A ring of 25 squares around 1/10 of a flux quantum

A B C D E F G
H ○ ○ ○ I J ·
K L ○ M N O ·
P Q R S T · ·
U V W X Y · ·

A flux f = 1/10 threads the hole ○, and the lettered unit squares are field-free, with Neumann walls. Bound the lowest eigenvalue λ₁ of the continuum magnetic Laplacian.

Bounds, including those on the difference between two levels, are rounded outwards (lower ones down, upper ones up). Gaps and that difference come from the printed bounds.

For an upper bound, let ψ have constant modulus, and let its phase change only across the strips from the hole to the outside: B, C, D and H of length 1; IJ, KL and RW of length 2; LQV, MNO and MSX of length 3. They cross at right angles in L and M, and add like resistors, to Σ1/length = 13/2, so λ₁ ≤ (π/5)²/(25×13/2) ≤ 0.00243.

From below, split ψ into its means on the squares and a remainder, which costs at least π². That gives 1/λ₁ ≤ 1/a + 1/π², where a is the lowest level of the squares' graph Laplacian, with the phase π/5 on QR and VW. Less 0.00153, that matrix has these Gaussian pivots:

square | neighbours | diagonal | pivot
A | B H | 1.99847 | 1.998
B | A C | 1.99847 | 1.498
C | B D | 1.99847 | 1.331
D | C E | 1.99847 | 1.247
E | D F I | 2.99847 | 2.197
F | E G J | 2.99847 | 2.543
G | F | 0.99847 | 0.605
H | A K | 1.99847 | 1.173
I | E J N | 2.99847 | 2.397
J | F I O | 2.99847 | 1.640
K | H L P | 2.99847 | 2.135
L | K Q | 1.99847 | 1.530
M | N S | 1.99847 | 1.998
N | I M O T | 3.99847 | 2.898
O | J N | 1.99847 | 0.772
P | K Q U | 2.99847 | 2.381
Q | L P R V | 3.99847 | 2.624
R | Q S W | 2.99847 | 2.617
S | M R T X | 3.99847 | 2.954
T | N S Y | 2.99847 | 1.788
U | P V | 1.99847 | 1.440
V | Q U W | 2.99847 | 1.466
W | R V X | 2.99847 | 1.457
X | S W Y | 2.99847 | 1.413
Y | T X | 1.99847 | 4.7×10⁻⁵

All 25 are positive, so a > 0.00153 and λ₁ ≥ 0.00152. On Crouzeix–Raviart triangles of diameter h:

h | edges | Liu's bound | linear Ritz | gap/Ritz | time
1 | 167 | 0.00164 | 0.00196 | 16% | 20 ms
1/2 | 634 | 0.00172 | 0.00185 | 7.0% | 50 ms
1/4 | 2468 | 0.001755 | 0.001804 | 2.7% | 90 ms
1/8 | 9736 | 0.001769 | 0.001789 | 1.1% | 0.4 s

Given Liu's bound on a higher level, Lehmann–Goerisch with quartic elements encloses two.

f | graph bound | given | λ₁ | λ₂ | strips' bound
1/16 | 0.000599 | λ₃ ≥ 0.236 | 0.0006969 to 0.0006970 | 0.1598 to 0.1599 | π²/10400 ≤ 0.000950
1/10 | 0.00152 | λ₃ ≥ 0.244 | 0.001778 to 0.001779 | 0.1524 to 0.1525 | 2π²/8125 ≤ 0.00243
1/8 | 0.00237 | λ₃ ≥ 0.251 | 0.002770 to 0.002771 | 0.1467 to 0.1468 | π²/2600 ≤ 0.00380
1/4 | 0.00927 | λ₃ ≥ 0.291 | 0.01075 to 0.01076 | 0.1158 to 0.1159 | π²/650 ≤ 0.0152
3/8 | 0.0192 | λ₃ ≥ 0.329 | 0.02227 to 0.02228 | 0.08901 to 0.08902 | 9π²/2600 ≤ 0.0342
7/16 | 0.0238 | λ₃ ≥ 0.343 | 0.02749 to 0.02750 | 0.07984 to 0.07986 | 49π²/10400 ≤ 0.0466
1/2 | 0.0258 | λ₃ ≥ 0.348 | 0.02973 to 0.02974 | 0.07627 to 0.07628 | 2π²/325 ≤ 0.0608

At f = 1/2 they avoid crossing by 0.0465 to 0.0466, and the lower quartic state has these probabilities, in percent and uncertified:

 0.5 <0.1  0.4  1.6  3.3  4.2  4.5
 1.5    ○    ○    ○  4.3  4.6    ·
 3.1  3.8    ○  5.4  5.2  5.0    ·
 4.3  4.6  5.3  5.6  5.7    ·    ·
 4.8  5.1  5.5  5.8  5.9    ·    ·